CH₄⁹⁺ as a regular pentagon, lowest π state: a lower bound from the local energy of a combination of Slater functions

An electron moves around these fixed nuclei, with positions (x, y, z) in bohr:
  1: charge 6 at (0.03, 0, 0)
  2: charge 1 at (−1.03, 1.46, 0)
  3: charge 1 at (−2.74, 0.9, 0)
  4: charge 1 at (−2.74, −0.9, 0)
  5: charge 1 at (−1.03, −1.46, 0)
E is the lowest level that is odd in z. In atomic units, without the constant repulsion between the nuclei, H = −∇²/2 + V, where V is the sum over the nuclei of −(charge)/(distance from the nucleus). The lowest such state is χ = z times a positive function, as it has no nodes beyond those that its symmetry forces. Since ∇²χ = 0, ∇²(χf) = χΔf, where Δf = ∇²f + 2∇χ·∇f/χ.
A variational calculation with many Gaussians gives E ≈ −6.242 (computed). The task is to prove a lower bound without a basis set.

Terms that are alike share a coefficient, and are written as sums:
  Σ is over all the nuclei
  Σ_A is over nucleus 1
  Σ_B is over nuclei 2 and 5
  Σ_C is over nuclei 3 and 4
  Σ_K is over the pairs (1, 2) and (1, 5), 1.8 apart
  Σ_L is over the pairs (2, 3) and (5, 4), 1.8 apart
  Σ_M is over the pair (3, 4), 1.8 apart
Inside a sum, a is the electron's distance from the first nucleus and b from the second. So |∇a| = 1 and Δa = 4/a, and c = ∇a·∇b is the cosine of the angle between the directions to the two nuclei. Also r² = x² + y² + z².

For a positive function P, which may have cusps but no kink across a surface, the local energy of φ = χP is
  W = Hφ/φ = V − ΔP/(2P).
For any state ψ of this symmetry, integration by parts gives ⟨ψ|H − W|ψ⟩ = ∫|∇ψ − ψ∇φ/φ|²/2 ≥ 0, so E ≥ inf W (Barta's inequality). If P is a linear combination of fixed functions, W ≥ a given bound is one linear constraint on the coefficients for each point, so the best bound comes from linear programs, and needs no integrals. Only a few constraints are active. Adding a multiple of f to P changes W at the rate ((V − W)f − Δf/2)/P. The sum of these rates, weighted by the active constraints' Lagrange multipliers, is the rate at which the best bound starts to change, so it gives the coefficient's sign. The exception is an f that outgrows P far away, as a negative coefficient would then make P negative. Limits are for ε → 0⁺. Where W diverges, the constraint is that its leading coefficient is not negative, and the rates are those of that coefficient. The rates use the printed coefficients. Multipliers and optimized values are only computed. The multipliers add up to 1, apart from those where W diverges, and negligible ones are left out. “Proved” means that P > 0 and W ≥ the bound were verified for all configurations by interval arithmetic on boxes, with 1/r as a coordinate far away, and with each pole bounded through its coefficient. Proved bounds are rounded down, and the gaps and their percentages come from the bounds and E as printed.

Far away, W tends to −k²/2 if P falls off as exp(−kr), so the bound can only approach E if k ≤ √(−2E) ≈ 3.53. Start with equal orbitals on all the nuclei, P = Σ(exp(−3.1a)). At a nucleus, W has a pole with coefficient 6.2/P minus the charge. For one nucleus of each kind:
  nucleus 1: P ≈ 1.008, coefficient 0.151
  nucleus 2: P ≈ 1.008, coefficient 5.151
  nucleus 3: P ≈ 1.008, coefficient 5.151
No pole is negative, and E ≥ −7.77 is proved, which leaves a gap of 1.5 to the computed E. W is lowest at (−1, 0, 0), 1.0 from nucleus 1, which is constraint (1).

Each new term comes from a scan of simple ones, with exponents and constants sized from the variational calculation. Every candidate in turn is added, with all the coefficients roughly optimized, and is set aside if that fails or makes them very large. One of the rest is picked by how close its bound comes to the computed E, with a penalty for a long formula. The other candidates shown are sampled afterwards, favouring those that gain, but leaving out any that beat it or nearly tie. Pairs of the candidates shown are tried too, though some may be skipped. A pair is kept only if it looks clearly better than those tried that include the term picked and have no tiny coefficient. The search also tries dropping a term that it added earlier. These tries are reported only when they are adopted.

Round 1. About 110 candidates are tried for a term βf, including these:
  f = Σ_K((a + b) exp(−1.55a − 1.55b)), Δf = Σ_K((4/a − 6.2(a + b)/a + 4/b − 6.2(a + b)/b − 6.2(1 + c) + 4.805(1 + c)(a + b)) exp(−1.55a − 1.55b)). It outgrows P far away, so β ≥ 0.
  f = Σ_K((b − a) exp(−3.1b)), Δf = Σ_K((−4/a + 4/b − 12.4(b − a)/b + 6.2(c − 1) + 9.61(b − a)) exp(−3.1b)).
  f = Σ_B(a³ exp(−3.1a)), Δf = Σ_B((18a − 31a² + 9.61a³) exp(−3.1a)). It outgrows P far away, so β ≥ 0.
  f = Σ_B(a² exp(−6a)), Δf = Σ_B((10 − 48a + 36a²) exp(−6a)).
  f = Σ_C(a² exp(−3.1a)), Δf = Σ_C((10 − 24.8a + 9.61a²) exp(−3.1a)). It outgrows P far away, so β ≥ 0.
  f = Σ_K(exp(−1.55a − 1.55b)), Δf = Σ_K((−6.2/a − 6.2/b + 4.805(1 + c)) exp(−1.55a − 1.55b)).
With all the coefficients optimized again:
  f | rate at (1) | best β | bound
  Σ_K((a + b) exp(−1.55a − 1.55b)) | 3.5 | 0.17 | −7.43
  Σ_K((b − a) exp(−3.1b)) | 1.1 | 0.46 | −7.38
  Σ_B(a³ exp(−3.1a)) | 1.1 | 0.17 | −7.68
  Σ_B(a² exp(−6a)) | −0.043 | −9.3 | −7.33
  Σ_C(a² exp(−3.1a)) | −0.060 | no gain (meaning under about 1% of what is left to gain)
  Σ_K(exp(−1.55a − 1.55b)) | 1.5 | 0.43 | −7.27
Keep Σ_K(exp(−1.55a − 1.55b)), so that P = Σ(exp(−3.1a)) + β Σ_K(exp(−1.55a − 1.55b)).
With β = 0.43, E ≥ −7.28 is proved, which leaves a gap of 1.0.
At the optimum, the active constraints are:
  (1) (−0.9, 0, 0), 0.93 from nucleus 1: multiplier 1
  (2) (0.03 + ε, 0, 0), on nucleus 1: the coefficient of 1/ε in W, multiplier 2.5

Round 2. About 110 candidates are tried for a term γf, including these:
  f = Σ_C(a exp(−3.1a)), Δf = Σ_C((4/a − 18.6 + 9.61a) exp(−3.1a)). It outgrows P far away, so γ ≥ 0.
  f = Σ_L(exp(−3a − 3b)), Δf = Σ_L((−12/a − 12/b + 18 + 18c) exp(−3a − 3b)).
  f = Σ_M(exp(−1.55a − 1.55b)/(a + b)), Δf = Σ_M((−6.2/(a(a + b)) − 6.2/(b(a + b)) + 4.805(1 + c)/(a + b) − 4/(a(a + b)²) − 4/(b(a + b)²) + 6.2(1 + c)/(a + b)² + 4(1 + c)/(a + b)³) exp(−1.55a − 1.55b)).
  f = Σ_C(a² exp(−3.1a)). It outgrows P far away, so γ ≥ 0.
  f = Σ_K(exp(−3.1a)/(0.5 + b)), Δf = Σ_K((−12.4/(a(0.5 + b)) + 9.61/(0.5 + b) − 4/(b(0.5 + b)²) + 6.2c/(0.5 + b)² + 2/(0.5 + b)³) exp(−3.1a)).
  f = Σ_C(exp(−3.1a)/(2 + a)), Δf = Σ_C((−12.4/(a(2 + a)) + 9.61/(2 + a) − 4/(a(2 + a)²) + 6.2/(2 + a)² + 2/(2 + a)³) exp(−3.1a)).
With all the coefficients optimized again:
  f | rates at (1), (2) | weighted sum | best γ | bound
  Σ_C(a exp(−3.1a)) | −0.16, −0.0040 | −0.17 | no gain
  Σ_L(exp(−3a − 3b)) | −0.0042, −0.0000081 | −0.0042 | −6.7 | −7.25
  Σ_M(exp(−1.55a − 1.55b)/(a + b)) | −0.014, −0.00012 | −0.014 | −1.3 | −7.26
  Σ_C(a² exp(−3.1a)) | −0.21, −0.012 | −0.24 | no gain
  Σ_K(exp(−3.1a)/(0.5 + b)) | 0.52, 0.16 | 0.92 | 7.6 | −6.77
  Σ_C(exp(−3.1a)/(2 + a)) | −0.033, −0.00028 | −0.034 | −1.7 | −7.23
Keep Σ_K(exp(−3.1a)/(0.5 + b)), so that P = Σ(exp(−3.1a)) + β Σ_K(exp(−1.55a − 1.55b)) + γ Σ_K(exp(−3.1a)/(0.5 + b)).
With γ = 8 and β = 3.3, E ≥ −6.77 is proved, which leaves a gap of 0.53.
At the optimum, the active constraints are:
  (1) (−1.6, 0, 0), 1.5 from nuclei 3 and 4: multiplier 0.51
  (2) (0.4, 0, 0), 0.37 from nucleus 1: multiplier 0.49

Round 3. About 110 candidates are tried for a term δf, including these:
  f = Σ_K(exp(−3.1a)/(2 + b)), Δf = Σ_K((−12.4/(a(2 + b)) + 9.61/(2 + b) − 4/(b(2 + b)²) + 6.2c/(2 + b)² + 2/(2 + b)³) exp(−3.1a)).
  f = Σ_K(exp(−1.55a − 3.1b)), Δf = Σ_K((−6.2/a − 12.4/b + 2.4025(5 + 4c)) exp(−1.55a − 3.1b)).
  f = Σ_L((a + b) exp(−1.55a − 1.55b)), Δf = Σ_L((4/a − 6.2(a + b)/a + 4/b − 6.2(a + b)/b − 6.2(1 + c) + 4.805(1 + c)(a + b)) exp(−1.55a − 1.55b)). It outgrows P far away, so δ ≥ 0.
  f = Σ_L((b − a) exp(−3.1b)), Δf = Σ_L((−4/a + 4/b − 12.4(b − a)/b + 6.2(c − 1) + 9.61(b − a)) exp(−3.1b)).
  f = Σ_C(a exp(−3.1a)). It outgrows P far away, so δ ≥ 0.
With all the coefficients optimized again:
  f | rates at (1), (2) | weighted sum | best δ | bound
  Σ_K(exp(−3.1a)/(2 + b)) | −0.015, 0.035 | 0.0095 | 88 | −6.51
  Σ_K(exp(−1.55a − 3.1b)) | −0.013, −0.0073 | −0.010 | −6.8 | −6.66
  Σ_L((a + b) exp(−1.55a − 1.55b)) | 0.76, −0.014 | 0.38 | 1.1 | −6.66
  Σ_L((b − a) exp(−3.1b)) | 0.33, −0.00053 | 0.17 | 0.46 | −6.71
  Σ_C(a exp(−3.1a)) | 0.25, −0.0014 | 0.13 | 2.6 | −6.72
Keep Σ_K(exp(−3.1a)/(2 + b)), so that P = Σ(exp(−3.1a)) + β Σ_K(exp(−1.55a − 1.55b)) + γ Σ_K(exp(−3.1a)/(0.5 + b)) + δ Σ_K(exp(−3.1a)/(2 + b)).
With δ = 90, γ = −27 and β = 13.7, E ≥ −6.52 is proved, which leaves a gap of 0.28.
At the optimum, the active constraints are:
  (1) (−1.8, 0, 0), 1.3 from nuclei 3 and 4: multiplier 0.73
  (2) (−0.4, 0, 0), 0.43 from nucleus 1: multiplier 0.21
  (3) (0.1, 0, 0), 0.070 from nucleus 1: multiplier 0.06

Round 4. So far k = 3.1. Try other values in P = Σ(exp(−ka)) + β Σ_K(exp(−0.5ka − 0.5kb)) + γ Σ_K(exp(−ka)/(0.5 + b)) + δ Σ_K(exp(−ka)/(2 + b)), optimizing the coefficients for each:
  k = 2.5: −11.135
  k = 2.8: −8.816
  k = 3: set aside (meaning that the optimization failed, or made a coefficient far larger)
  k = 3.1: −6.514
  k = 3.3: −6.579
  k = 3.5: −6.833
So k stays at 3.1.

Round 5. About 100 candidates are tried for a term ηf, including these:
  f = Σ_M((a − b)² exp(−1.55a − 1.55b)), Δf = Σ_M((8(a − b)/a − 6.2(a − b)²/a − 8(a − b)/b − 6.2(a − b)²/b + 4(1 − c) + 4.805(1 + c)(a − b)²) exp(−1.55a − 1.55b)).
  f = exp(−3.1√(1 + r²)), Δf = (9.61r²/(1 + r²) + 3.1r²/((1 + r²)√(1 + r²)) − 15.5/√(1 + r²)) exp(−3.1√(1 + r²)).
  f = Σ_A(exp(−6a)), Δf = Σ_A((36 − 24/a) exp(−6a)).
  f = x² exp(−3.1√(1 + r²))/(1 + r²), Δf = (2/(1 + r²) − 27.9x²/((1 + r²)√(1 + r²)) − 18x²/(1 + r²)² + 9.61r²x²/(1 + r²)² + 15.5r²x²/((1 + r²)²√(1 + r²)) + 8r²x²/(1 + r²)³) exp(−3.1√(1 + r²)).
  f = y² exp(−3.1√(1 + r²))/(1 + r²), Δf = (2/(1 + r²) − 27.9y²/((1 + r²)√(1 + r²)) − 18y²/(1 + r²)² + 9.61r²y²/(1 + r²)² + 15.5r²y²/((1 + r²)²√(1 + r²)) + 8r²y²/(1 + r²)³) exp(−3.1√(1 + r²)).
  f = Σ_A(a² exp(−3.1a)), Δf = Σ_A((10 − 24.8a + 9.61a²) exp(−3.1a)). It outgrows P far away, so η ≥ 0.
With all the coefficients optimized again:
  f | rates at (1), (2), (3) | weighted sum | best η | bound
  Σ_M((a − b)² exp(−1.55a − 1.55b)) | −0.13, −0.000028, −0.0000017 | −0.095 | −3.5 | −6.423
  exp(−3.1√(1 + r²)) | 0.000034, −0.014, −0.15 | −0.012 | −8.3 | −6.463
  Σ_A(exp(−6a)) | −0.00072, 0.0039, 2.2 | 0.13 | 0.99 | −6.493
  x² exp(−3.1√(1 + r²))/(1 + r²) | 0.0090, 0.0018, −0.0033 | 0.0068 | 21 | −6.436
  y² exp(−3.1√(1 + r²))/(1 + r²) | −0.0015, −0.0039, −0.0021 | −0.0020 | −15 | −6.486
  Σ_A(a² exp(−3.1a)) | 0.043, −0.077, −0.17 | 0.0050 | no gain
Keep Σ_M((a − b)² exp(−1.55a − 1.55b)), so that P = Σ(exp(−3.1a)) + β Σ_K(exp(−1.55a − 1.55b)) + γ Σ_K(exp(−3.1a)/(0.5 + b)) + δ Σ_K(exp(−3.1a)/(2 + b)) + η Σ_M((a − b)² exp(−1.55a − 1.55b)).
With η = −3.5, δ = 100, γ = −26.5 and β = 14.3, E ≥ −6.426 is proved, which leaves a gap of 0.18.
At the optimum, the active constraints are:
  (1) (−0.6, 0, 0), 0.63 from nucleus 1: multiplier 0.365
  (2) (−1.5, 0, 0), 1.5 from nuclei 1, 2, 3, 4 and 5: multiplier 0.35
  (3) (0.3, 0, 0), 0.27 from nucleus 1: multiplier 0.28
  (4) (−2.1, 0.7, 0), 0.67 from nucleus 3: multiplier 0.005

Round 6. About 100 candidates are tried for a term ζf, including these:
  f = Σ_L((a − b)² exp(−1.55a − 1.55b)), Δf = Σ_L((8(a − b)/a − 6.2(a − b)²/a − 8(a − b)/b − 6.2(a − b)²/b + 4(1 − c) + 4.805(1 + c)(a − b)²) exp(−1.55a − 1.55b)).
  f = Σ_M(b² exp(−3.1a) + a² exp(−3.1b)), Δf = Σ_M((10 − 12.4b²/a + 9.61b² − 12.4bc) exp(−3.1a) + (10 − 12.4a²/b + 9.61a² − 12.4ac) exp(−3.1b)). It outgrows P far away, so ζ ≥ 0.
  f = x² exp(−3.1√(0.5 + r²))/(0.5 + r²), Δf = (2/(0.5 + r²) − 27.9x²/((0.5 + r²)√(0.5 + r²)) − 18x²/(0.5 + r²)² + 9.61r²x²/(0.5 + r²)² + 15.5r²x²/((0.5 + r²)²√(0.5 + r²)) + 8r²x²/(0.5 + r²)³) exp(−3.1√(0.5 + r²)).
  f = x² exp(−3.1√(1 + r²))/(1 + r²).
  f = Σ_B(exp(−3.1a)/(2 + a)), Δf = Σ_B((−12.4/(a(2 + a)) + 9.61/(2 + a) − 4/(a(2 + a)²) + 6.2/(2 + a)² + 2/(2 + a)³) exp(−3.1a)).
  f = Σ_K(b² exp(−3.1a)), Δf = Σ_K((10 − 12.4b²/a + 9.61b² − 12.4bc) exp(−3.1a)). It outgrows P far away, so ζ ≥ 0.
With all the coefficients optimized again:
  f | rates at (1), (2), (3), (4) | weighted sum | best ζ | bound
  Σ_L((a − b)² exp(−1.55a − 1.55b)) | −0.0035, −0.043, −0.0013, 0.41 | −0.015 | −3.3 | −6.402
  Σ_M(b² exp(−3.1a) + a² exp(−3.1b)) | −0.00947, −0.127, −0.00150, 8.47 | −0.0060 | no gain
  x² exp(−3.1√(0.5 + r²))/(0.5 + r²) | 0.043, 0.019, 0.0016, −0.00068 | 0.023 | 3.0 | −6.402
  x² exp(−3.1√(1 + r²))/(1 + r²) | 0.0087, 0.013, −0.0019, 0.00077 | 0.0072 | 15 | −6.387
  Σ_B(exp(−3.1a)/(2 + a)) | −0.0061, −0.013, −0.0016, −0.0089 | −0.0073 | −2.0 | −6.409
  Σ_K(b² exp(−3.1a)) | −0.42, −0.13, 0.38, −0.043 | −0.093 | no gain
Keep x² exp(−3.1√(1 + r²))/(1 + r²), so that P = Σ(exp(−3.1a)) + β Σ_K(exp(−1.55a − 1.55b)) + γ Σ_K(exp(−3.1a)/(0.5 + b)) + δ Σ_K(exp(−3.1a)/(2 + b)) + η Σ_M((a − b)² exp(−1.55a − 1.55b)) + ζx² exp(−3.1√(1 + r²))/(1 + r²).
With ζ = 20, η = −3.3, δ = 200, γ = −58 and β = 20, E ≥ −6.39 is proved, which leaves a gap of 0.15.
At the optimum, the active constraints are:
  (1) (−0.2, 0, 0.7), 0.74 from nucleus 1: multiplier 0.736
  (2) (−1.6, 0, 0), 1.5 from nuclei 3 and 4: multiplier 0.16
  (3) (−0.3, 0.4, 0), 0.52 from nucleus 1: multiplier 0.1
  (4) (−2.1, 0.7, 0), 0.67 from nucleus 3: multiplier 0.004

Round 7. About 100 candidates are tried for a term κf, including these:
  f = Σ_M(exp(−3.1b)/(2 + a) + exp(−3.1a)/(2 + b)), Δf = Σ_M((−12.4/(a(2 + b)) + 9.61/(2 + b) − 4/(b(2 + b)²) + 6.2c/(2 + b)² + 2/(2 + b)³) exp(−3.1a) + (−12.4/(b(2 + a)) + 9.61/(2 + a) − 4/(a(2 + a)²) + 6.2c/(2 + a)² + 2/(2 + a)³) exp(−3.1b)).
  f = Σ_L(exp(−2.48a − 0.62b)), Δf = Σ_L((−9.92/a − 2.48/b + 0.3844(17 + 8c)) exp(−2.48a − 0.62b)).
  f = z² exp(−3.1√(0.5 + r²))/(0.5 + r²), Δf = (6/(0.5 + r²) − 27.9z²/((0.5 + r²)√(0.5 + r²)) − 18z²/(0.5 + r²)² + 9.61r²z²/(0.5 + r²)² + 15.5r²z²/((0.5 + r²)²√(0.5 + r²)) + 8r²z²/(0.5 + r²)³) exp(−3.1√(0.5 + r²)).
  f = x² exp(−3.1√(0.5 + r²))/(0.5 + r²).
  f = Σ_K(exp(−2.48a − 0.62b)), Δf = Σ_K((−9.92/a − 2.48/b + 0.3844(17 + 8c)) exp(−2.48a − 0.62b)).
  f = Σ_K(exp(−3.1b)/(0.5 + a)), Δf = Σ_K((−12.4/(b(0.5 + a)) + 9.61/(0.5 + a) − 4/(a(0.5 + a)²) + 6.2c/(0.5 + a)² + 2/(0.5 + a)³) exp(−3.1b)).
  f = Σ_K(exp(−0.62a − 2.48b)), Δf = Σ_K((−2.48/a − 9.92/b + 0.3844(17 + 8c)) exp(−0.62a − 2.48b)).
With all the coefficients optimized again:
  f | rates at (1), (2), (3), (4) | weighted sum | best κ | bound
  Σ_M(exp(−3.1b)/(2 + a) + exp(−3.1a)/(2 + b)) | −0.000076, −0.0034, −0.00010, 0.79 | 0.0026 | 1.7 | −6.382
  Σ_L(exp(−2.48a − 0.62b)) | −0.00294, 0.00809, −0.00577, 0.438 | 0.00031 | no gain
  z² exp(−3.1√(0.5 + r²))/(0.5 + r²) | 0.014, −0.0060, −0.021, −0.0019 | 0.0072 | 1.8 | −6.366
  x² exp(−3.1√(0.5 + r²))/(0.5 + r²) | −0.0037, 0.0089, 0.0022, −0.00051 | −0.0011 | −3.1 | −6.384
  Σ_K(exp(−2.48a − 0.62b)) | 0.0037, 0.0011, 0.0085, −0.0094 | 0.0037 | 4.0 | −6.363
  Σ_K(exp(−3.1b)/(0.5 + a)) | −0.0035, −0.0098, −0.0031, −0.0059 | −0.0045 | −2.4 | −6.366
  Σ_K(exp(−0.62a − 2.48b)) | −0.0060, 0.0031, −0.0088, 0.023 | −0.0047 | −2.9 | −6.353
Keep Σ_K(exp(−0.62a − 2.48b)), so that P = Σ(exp(−3.1a)) + β Σ_K(exp(−1.55a − 1.55b)) + γ Σ_K(exp(−3.1a)/(0.5 + b)) + δ Σ_K(exp(−3.1a)/(2 + b)) + η Σ_M((a − b)² exp(−1.55a − 1.55b)) + ζx² exp(−3.1√(1 + r²))/(1 + r²) + κ Σ_K(exp(−0.62a − 2.48b)).
With κ = −3, ζ = 5, η = −3, δ = 56, γ = −16.8 and β = 6.7, E ≥ −6.355 is proved, which leaves a gap of 0.11.

In all, P = Σ(exp(−3.1a)) + 6.7 Σ_K(exp(−1.55a − 1.55b)) − 16.8 Σ_K(exp(−3.1a)/(0.5 + b)) + 56 Σ_K(exp(−3.1a)/(2 + b)) − 3 Σ_M((a − b)² exp(−1.55a − 1.55b)) + 5x² exp(−3.1√(1 + r²))/(1 + r²) − 3 Σ_K(exp(−0.62a − 2.48b))
gives E ≥ −6.355. The gap is 1.8% of the binding energy, −E.